H₄³⁺ as an irregular planar cluster: a lower bound from the local energy of a combination of Slater functions

An electron moves around these fixed nuclei, with positions (x, y, z) in bohr:
  1: charge 1 at (−0.2, 0.9, 0)
  2: charge 1 at (−1.8, −0.1, 0)
  3: charge 1 at (0.5, −1.1, 0)
  4: charge 1 at (1.5, 0.3, 0)
E is the ground-state energy. In atomic units, without the constant repulsion between the nuclei, H = −∇²/2 + V, where V is the sum over the nuclei of −(charge)/(distance from the nucleus). Write Δ for ∇².
A variational calculation with many Gaussians gives E ≈ −2.2314 (computed). The task is to prove a lower bound without a basis set.

Terms that are alike share a coefficient, and are written as sums:
  Σ is over all the nuclei
  Σ_A is over nucleus 1
  Σ_B is over nucleus 2
  Σ_D is over nucleus 4
  Σ_L is over the pair (1, 4), 1.8 apart
  Σ_M is over the pair (1, 2), 1.9 apart
  Σ_N is over the pair (1, 3), 2.1 apart
  Σ_O is over the pair (2, 3), 2.5 apart
  Σ_T is over the triple (1, 3, 4)
Inside a sum, a, b and d are the electron's distances from the first, second and third nucleus. So |∇a| = 1 and Δa = 2/a, and c = ∇a·∇b is the cosine of the angle between the directions to the two nuclei. Also r² = x² + y² + z².

For a positive function P, which may have cusps but no kink across a surface, the local energy of φ = P is
  W = Hφ/φ = V − ΔP/(2P).
For any state ψ, integration by parts gives ⟨ψ|H − W|ψ⟩ = ∫|∇ψ − ψ∇φ/φ|²/2 ≥ 0, so E ≥ inf W (Barta's inequality). If P is a linear combination of fixed functions, W ≥ a given bound is one linear constraint on the coefficients for each point, so the best bound comes from linear programs, and needs no integrals. Only a few constraints are active. Adding a multiple of f to P changes W at the rate ((V − W)f − Δf/2)/P. The sum of these rates, weighted by the active constraints' Lagrange multipliers, is the rate at which the best bound starts to change, so it gives the coefficient's sign. The exception is an f that outgrows P far away, as a negative coefficient would then make P negative. Limits are for ε → 0⁺. Where W diverges, the constraint is that its leading coefficient is not negative, and the rates are those of that coefficient. The rates use the printed coefficients. Multipliers and optimized values are only computed. The multipliers add up to 1, apart from those where W diverges, and negligible ones are left out. “Proved” means that P > 0 and W ≥ the bound were verified for all configurations by interval arithmetic on boxes, with 1/r as a coordinate far away, and with each pole bounded through its coefficient. Proved bounds are rounded down, and the gaps and their percentages come from the bounds and E as printed.

Far away, W tends to −k²/2 if P falls off as exp(−kr), so the bound can only approach E if k ≤ √(−2E) ≈ 2.11. Start with equal orbitals on all the nuclei, P = Σ(exp(−1.8a)). At a nucleus, W has a pole with coefficient 1.8/P minus the charge. For one nucleus of each kind:
  nucleus 1: P ≈ 1.095, coefficient 0.644
  nucleus 2: P ≈ 1.047, coefficient 0.719
  nucleus 3: P ≈ 1.078, coefficient 0.670
  nucleus 4: P ≈ 1.087, coefficient 0.656
No pole is negative, and E ≥ −3.2 is proved, which leaves a gap of 0.97 to the computed E. W is lowest at (0.4, 0, 0), 1.1 from nuclei 1, 3 and 4, which is constraint (1).

Each new term comes from a scan of simple ones, with exponents and constants sized from the variational calculation. Every candidate in turn is added, with all the coefficients roughly optimized, and is set aside if that fails or makes them very large. One of the rest is picked by how close its bound comes to the computed E, with a penalty for a long formula. The other candidates shown are sampled afterwards, favouring those that gain, but leaving out any that beat it or nearly tie. Pairs of the candidates shown are tried too, though some may be skipped. A pair is kept only if it looks clearly better than those tried that include the term picked and have no tiny coefficient. The search also tries dropping a term that it added earlier. These tries are reported only when they are adopted.

Round 1. About 190 candidates are tried for a term βf, including these:
  f = Σ_L((a + b) exp(−0.9a − 0.9b)), Δf = Σ_L((2/a − 1.8(a + b)/a + 2/b − 1.8(a + b)/b − 3.6(1 + c) + 1.62(1 + c)(a + b)) exp(−0.9a − 0.9b)). It outgrows P far away, so β ≥ 0.
  f = Σ_L(exp(−1.8a)/(1 + b)), Δf = Σ_L((−3.6/(a(1 + b)) + 3.24/(1 + b) − 2/(b(1 + b)²) + 3.6c/(1 + b)² + 2/(1 + b)³) exp(−1.8a)).
  f = Σ_B(a³ exp(−1.8a)), Δf = Σ_B((12a − 14.4a² + 3.24a³) exp(−1.8a)). It outgrows P far away, so β ≥ 0.
  f = Σ_D(a² exp(−6a)), Δf = Σ_D((6 − 36a + 36a²) exp(−6a)).
  f = Σ_N((b − a) exp(−1.8b)), Δf = Σ_N((−2/a + 2/b − 7.2 + 3.6a/b − 3.24a + 3.24b + 3.6c) exp(−1.8b)).
  f = Σ_N(ab exp(−1.5a − 1.5b)), Δf = Σ_N((2a/b + 2b/a − 6a − 6b + 2c + 4.5ab − 3ac − 3bc + 4.5abc) exp(−1.5a − 1.5b)).
  f = Σ_D(exp(−1.8a)/(3 + a)), Δf = Σ_D((−3.6/(a(3 + a)) + 3.24/(3 + a) − 2/(a(3 + a)²) + 3.6/(3 + a)² + 2/(3 + a)³) exp(−1.8a)).
With all the coefficients optimized again:
  f | rate at (1) | best β | bound
  Σ_L((a + b) exp(−0.9a − 0.9b)) | 0.59 | 1.9 | −2.83
  Σ_L(exp(−1.8a)/(1 + b)) | 0.083 | 2.2 | −3.13
  Σ_B(a³ exp(−1.8a)) | 0.21 | 0.59 | −3.10
  Σ_D(a² exp(−6a)) | −0.015 | −5.5 | −3.13
  Σ_N((b − a) exp(−1.8b)) | 1.1 | 0.27 | −2.97
  Σ_N(ab exp(−1.5a − 1.5b)) | 0.20 | 5.4 | −2.67
  Σ_D(exp(−1.8a)/(3 + a)) | −0.021 | −1.9 | −3.15
Keep Σ_N(ab exp(−1.5a − 1.5b)), so that P = Σ(exp(−1.8a)) + β Σ_N(ab exp(−1.5a − 1.5b)).
With β = 5.4, E ≥ −2.67 is proved, which leaves a gap of 0.44.
At the optimum, the active constraints are:
  (1) (0.74, 0.42, 0), 0.77 from nucleus 4: multiplier 0.66
  (2) (−0.04, 0.53, 0), 0.40 from nucleus 1: multiplier 0.34

Round 2. About 190 candidates are tried for a term γf, including these:
  f = Σ_N((a + b) exp(−0.9a − 0.9b)), Δf = Σ_N((2/a − 1.8(a + b)/a + 2/b − 1.8(a + b)/b − 3.6(1 + c) + 1.62(1 + c)(a + b)) exp(−0.9a − 0.9b)). It outgrows P far away, so γ ≥ 0.
  f = Σ_D(a² exp(−3a)), Δf = Σ_D((6 − 18a + 9a²) exp(−3a)).
  f = Σ_T((a + b + d) exp(−0.6a − 0.6b − 0.6d)). It outgrows P far away, so γ ≥ 0.
  f = Σ_D(a exp(−1.8a)), Δf = Σ_D((2/a − 7.2 + 3.24a) exp(−1.8a)). It outgrows P far away, so γ ≥ 0.
  f = z² exp(−1.8√(1 + r²))/(1 + r²), Δf = (2/(1 + r²) − 12.6z²/((1 + r²)√(1 + r²)) − 14z²/(1 + r²)² + 3.24r²z²/(1 + r²)² + 9r²z²/((1 + r²)²√(1 + r²)) + 8r²z²/(1 + r²)³) exp(−1.8√(1 + r²)).
  f = Σ_O(b exp(−1.8a)), Δf = Σ_O((2/b − 3.6b/a + 3.24b − 3.6c) exp(−1.8a)). It outgrows P far away, so γ ≥ 0.
With all the coefficients optimized again:
  f | rates at (1), (2) | weighted sum | best γ | bound
  Σ_N((a + b) exp(−0.9a − 0.9b)) | 0.0486, −0.107 | −0.0043 | no gain (meaning under about 1% of what is left to gain)
  Σ_D(a² exp(−3a)) | 0.14, −0.045 | 0.077 | 0.085 | −2.66
  Σ_T((a + b + d) exp(−0.6a − 0.6b − 0.6d)) | 0.18, −0.20 | 0.051 | no gain
  Σ_D(a exp(−1.8a)) | 0.22, −0.16 | 0.091 | 0.051 | −2.66
  z² exp(−1.8√(1 + r²))/(1 + r²) | −0.084, −0.13 | −0.10 | −0.75 | −2.61
  Σ_O(b exp(−1.8a)) | −0.035, −0.19 | −0.088 | no gain
Keep z² exp(−1.8√(1 + r²))/(1 + r²), so that P = Σ(exp(−1.8a)) + β Σ_N(ab exp(−1.5a − 1.5b)) + γz² exp(−1.8√(1 + r²))/(1 + r²).
With γ = −0.7 and β = 5.8, E ≥ −2.62 is proved, which leaves a gap of 0.39.
At the optimum, the active constraints are:
  (1) (1.01, −0.25, 0), 0.74 from nucleus 4: multiplier 0.63
  (2) (−0.3, 0, 2.3), 2.5 from nucleus 1: multiplier 0.22
  (3) (−0.08, 0.58, 0), 0.34 from nucleus 1: multiplier 0.15

Round 3. So far k = 1.8. Try other values in P = Σ(exp(−ka)) + β Σ_N(ab exp(−1.5a − 1.5b)) + γz² exp(−k√(1 + r²))/(1 + r²), optimizing the coefficients for each:
  k = 1.5: −2.65
  k = 1.6: −2.63
  k = 1.8: −2.61
  k = 1.9: −2.65
  k = 2.1: −2.82
So k stays at 1.8.

Round 4. About 190 candidates are tried for a term δf, including these:
  f = Σ_T(abd exp(−0.6a − 0.6b − 0.6d)). It outgrows P far away, so δ ≥ 0.
  f = Σ_L((a + b) exp(−0.9a − 0.9b)). It outgrows P far away, so δ ≥ 0.
  f = Σ_N(exp(−0.9a − 0.9b)), Δf = Σ_N((−1.8/a − 1.8/b + 1.62(1 + c)) exp(−0.9a − 0.9b)).
  f = Σ_B(exp(−3a)), Δf = Σ_B((9 − 6/a) exp(−3a)).
  f = y² exp(−3√(3 + r²)), Δf = (2 + 9r²y²/(3 + r²) + 3r²y²/((3 + r²)√(3 + r²)) − 21y²/√(3 + r²)) exp(−3√(3 + r²)).
  f = Σ_M((a − b) exp(−1.8a)), Δf = Σ_M((2/a − 2/b − 7.2 + 3.6b/a + 3.24a − 3.24b + 3.6c) exp(−1.8a)).
  f = Σ_A(exp(−1.8a)/(3 + a)), Δf = Σ_A((−3.6/(a(3 + a)) + 3.24/(3 + a) − 2/(a(3 + a)²) + 3.6/(3 + a)² + 2/(3 + a)³) exp(−1.8a)).
With all the coefficients optimized again:
  f | rates at (1), (2), (3) | weighted sum | best δ | bound
  Σ_T(abd exp(−0.6a − 0.6b − 0.6d)) | −0.14, 4.9, −0.89 | 0.86 | no gain
  Σ_L((a + b) exp(−0.9a − 0.9b)) | 0.072, 0.77, −0.25 | 0.18 | 0.15 | −2.60
  Σ_N(exp(−0.9a − 0.9b)) | 0.014, 0.11, 0.20 | 0.063 | 1.4 | −2.58
  Σ_B(exp(−3a)) | −0.0013, −0.014, −0.023 | −0.0073 | no gain
  y² exp(−3√(3 + r²)) | −0.0028, −0.0039, 0.00032 | −0.0026 | −5.2 | −2.60
  Σ_M((a − b) exp(−1.8a)) | 0.12, 0.098, −2.0 | −0.20 | no gain
  Σ_A(exp(−1.8a)/(3 + a)) | −0.025, −0.0033, 0.37 | 0.039 | 0.20 | −2.60
Keep Σ_N(exp(−0.9a − 0.9b)), so that P = Σ(exp(−1.8a)) + β Σ_N(ab exp(−1.5a − 1.5b)) + γz² exp(−1.8√(1 + r²))/(1 + r²) + δ Σ_N(exp(−0.9a − 0.9b)).
With δ = 1, γ = −1 and β = 6.7, E ≥ −2.6 is proved, which leaves a gap of 0.37.

Round 5. About 190 candidates are tried for a term ηf, including these:
  f = Σ_A(exp(−1.8a)), Δf = Σ_A((3.24 − 3.6/a) exp(−1.8a)).
  f = x² exp(−1.8√(1 + r²))/(1 + r²), Δf = (2/(1 + r²) − 12.6x²/((1 + r²)√(1 + r²)) − 14x²/(1 + r²)² + 3.24r²x²/(1 + r²)² + 9r²x²/((1 + r²)²√(1 + r²)) + 8r²x²/(1 + r²)³) exp(−1.8√(1 + r²)).
  f = Σ_N(exp(−1.44a − 0.36b)), Δf = Σ_N((−2.88/a − 0.72/b + 0.1296(17 + 8c)) exp(−1.44a − 0.36b)).
  f = x² exp(−3√(1 + r²)), Δf = (2 + 9r²x²/(1 + r²) + 3r²x²/((1 + r²)√(1 + r²)) − 21x²/√(1 + r²)) exp(−3√(1 + r²)).
With all the coefficients optimized again:
  f | best η | bound
  Σ_A(exp(−1.8a)) | no gain
  x² exp(−1.8√(1 + r²))/(1 + r²) | 2.9 | −2.49
  Σ_N(exp(−1.44a − 0.36b)) | no gain
  x² exp(−3√(1 + r²)) | 9.5 | −2.47
Keep x² exp(−3√(1 + r²)), so that P = Σ(exp(−1.8a)) + β Σ_N(ab exp(−1.5a − 1.5b)) + γz² exp(−1.8√(1 + r²))/(1 + r²) + δ Σ_N(exp(−0.9a − 0.9b)) + ηx² exp(−3√(1 + r²)).
With η = 9, δ = 3, γ = −0.3 and β = 5.6, E ≥ −2.47 is proved, which leaves a gap of 0.24.
At the optimum, the active constraints are:
  (1) (0.94, 1.02, 0), 0.91 from nucleus 4: multiplier 0.42
  (2) (1.2, 0, 0), 0.42 from nucleus 4: multiplier 0.3
  (3) (0, 0.5, 0), 0.45 from nucleus 1: multiplier 0.14
  (4) (0, 0.2, 0.7), 1.0 from nucleus 1: multiplier 0.14

Round 6. The term z² exp(−1.8√(1 + r²))/(1 + r²) now adds little, as the others alone can reach −2.474.
Drop it, so that P = Σ(exp(−1.8a)) + β Σ_N(ab exp(−1.5a − 1.5b)) + δ Σ_N(exp(−0.9a − 0.9b)) + ηx² exp(−3√(1 + r²)).
With η = 10, δ = 3.3 and β = 5, E ≥ −2.48 is proved, which leaves a gap of 0.25.
At the optimum, the active constraints are:
  (1) (0.91, 1.07, 0), 0.97 from nucleus 4: multiplier 0.46
  (2) (1.19, 0.04, 0), 0.40 from nucleus 4: multiplier 0.31
  (3) (0.01, 0.35, 0), 0.59 from nucleus 1: multiplier 0.23

Round 7. About 190 candidates are tried for a term γf, including these:
  f = x² exp(−1.8√(1 + r²))/(1 + r²).
  f = Σ_L(exp(−0.36a − 1.44b)), Δf = Σ_L((−0.72/a − 2.88/b + 0.1296(17 + 8c)) exp(−0.36a − 1.44b)).
  f = Σ_L(exp(−0.9a − 1.8b)), Δf = Σ_L((−1.8/a − 3.6/b + 4.05 + 3.24c) exp(−0.9a − 1.8b)).
  f = Σ_N(b² exp(−1.8a)), Δf = Σ_N((6 − 3.6b²/a + 3.24b² − 7.2bc) exp(−1.8a)). It outgrows P far away, so γ ≥ 0.
  f = Σ_N((b² − a²) exp(−3b)), Δf = Σ_N((6a²/b − 18b − 9a² + 12ac + 9b²) exp(−3b)).
With all the coefficients optimized again:
  f | rates at (1), (2), (3) | weighted sum | best γ | bound
  x² exp(−1.8√(1 + r²))/(1 + r²) | 0.017, 0.030, −0.11 | −0.0082 | −4.3 | −2.449
  Σ_L(exp(−0.36a − 1.44b)) | 0.19, 0.32, −0.032 | 0.18 | 0.68 | −2.435
  Σ_L(exp(−0.9a − 1.8b)) | 0.12, 0.18, 0.0087 | 0.11 | 0.37 | −2.465
  Σ_N(b² exp(−1.8a)) | −0.34, −0.33, −2.2 | −0.76 | no gain
  Σ_N((b² − a²) exp(−3b)) | −0.0026, 0.19, 0.047 | 0.069 | no gain
Keep Σ_L(exp(−0.36a − 1.44b)), so that P = Σ(exp(−1.8a)) + β Σ_N(ab exp(−1.5a − 1.5b)) + δ Σ_N(exp(−0.9a − 0.9b)) + ηx² exp(−3√(1 + r²)) + γ Σ_L(exp(−0.36a − 1.44b)).
With γ = 0.7, η = 16, δ = 5.7 and β = 5.8, E ≥ −2.44 is proved, which leaves a gap of 0.21.

In all, P = Σ(exp(−1.8a)) + 5.8 Σ_N(ab exp(−1.5a − 1.5b)) + 5.7 Σ_N(exp(−0.9a − 0.9b)) + 16x² exp(−3√(1 + r²)) + 0.7 Σ_L(exp(−0.36a − 1.44b))
gives E ≥ −2.44. The gap is 9.3% of the binding energy, −E.